Frustrating spins 1/2 and 1 on a tetrahedron with a dangling site on each vertex

Sites 1, 3, 6, 8 have spin s = 1; sites 2, 4, 5, 7 have spin s = 1/2. H = Σ J Sᵢ·Sⱼ over 10 bonds:
J = 1 on 1–2, 1–4, 1–5, 2–3, 2–6, 3–4, 3–7, 4–8
J = x on 1–3, 2–4
As x rises from 0, bound the first point x* at which the ground state's total spin changes.

Bounds are rounded outwards (lower ones down, upper ones up), and the intercepts and slopes of the states' lines are rounded up. Percentages come from the printed bounds.

Write H = A + xB. For x ≤ 0, Lieb–Mattis applies to the sublattices {1,3,6,8} and {2,4,5,7}, of spins 4×1 = 4 and 4×1/2 = 2, so S = 2. Let E be the lowest energy with S = 2, and F that of the other 6 sectors. Certified diagonalization (<0.1 s) gives, at x = 0:
S | multiplets | energy ≥ | slope ⟨B⟩ ≤
0 | 30 | −5.052 | 0.935
1 | 72 | −5.352 | 0.935
2 | 76 | −5.647 | 0.975
3 | 52 | −4.554 | 1.193
4 | 24 | −3.151 | 1.222
5 | 7 | −0.001 | 1.251
The one sector left out has energy ≥ 3.999.

Split B into solvable pieces:
  S₁·S₃ ≥ −1×(1 + 1) = −2
  S₂·S₄ ≥ −(1/2)×(1/2 + 1) = −0.75
So B ≥ −2 − 0.75 = −2.75. By Weyl, F ≥ −5.352 − 2.75x while E's state at x = 0 gives E ≤ −5.646 + 0.975x, so x* ≥ 0.294/3.725 ≥ 0.0789.

E and F are concave, so they lie above their chords and below their states' lines ⟨A⟩ + x⟨B⟩. The spin holds while one of E's lines is under F's chords, and has changed once one of F's lines is under E's chords. A coarse scan first finds the spin changed at x = 1, so start there.
x = 1: E ≥ −5.127 with line −4.692 − 0.434x, and F ≥ −5.688 (S = 0) with line −4.045 − 1.641x.
  −5.646 + 0.975x minus F's chord is −0.294 at 0 and 1.017 at 1, so x* ≥ 1×0.294/1.311 ≥ 0.22.
  −4.045 − 1.641x minus E's chord is 1.602 at 0 and −0.559 at 1, so x* ≤ 1×1.602/2.161 ≤ 0.75.
x = 0.5: E ≥ −5.227 with line −5.548 + 0.644x, and F ≥ −4.962 (S = 1) with line −5.233 + 0.544x.
  [0, 0.5] is safe: at worst, where two of E's lines meet at 0.098/0.331, −5.357 < −5.122.
  −5.548 + 0.644x minus F's chord is −0.264 at 0.5 and 0.784 at 1, so x* ≥ 0.5 + 0.5×0.264/1.048 ≥ 0.625.
  −4.045 − 1.641x minus E's chord is 0.3615 at 0.5 and −0.559 at 1, so x* ≤ 0.5 + 0.5×0.3615/0.9205 ≤ 0.697.
x = 0.75: E ≥ −5.11 with line −5.296 + 0.249x, and F ≥ −5.291 (S = 0) with line −4.137 − 1.537x.
  −5.548 + 0.644x minus F's chord is −0.264 at 0.5 and 0.226 at 0.75, so x* ≥ 0.5 + 0.25×0.264/0.49 ≥ 0.634.
  −4.137 − 1.537x minus E's chord is 0.3215 at 0.5 and −0.17975 at 0.75, so x* ≤ 0.5 + 0.25×0.3215/0.50125 ≤ 0.661.
x = 0.65: E ≥ −5.1445 with line −5.4285 + 0.4371x, and F ≥ −5.1387 (S = 0) with line −4.1659 − 1.4963x.
  [0.5, 0.65] is safe: at worst, at 0.65, −5.144 < −5.139.
  −5.4285 + 0.4371x minus F's chord is −0.005685 at 0.65 and 0.190325 at 0.75, so x* ≥ 0.65 + 0.1×0.005685/0.19601 ≥ 0.6529.
  −4.1659 − 1.4963x minus E's chord is 0.006005 at 0.65 and −0.178125 at 0.75, so x* ≤ 0.65 + 0.1×0.006005/0.18413 ≤ 0.6533.

So 0.6529 ≤ x* ≤ 0.6533. The width is 0.061% of the lower end, and Weyl's bound reached 12% of that end. Classical spins start to cant near 0.500. Further diagonalization finds a ground state with S = 0 at x = 0.655, 1, 1.5, 2, 3, 5 and 10.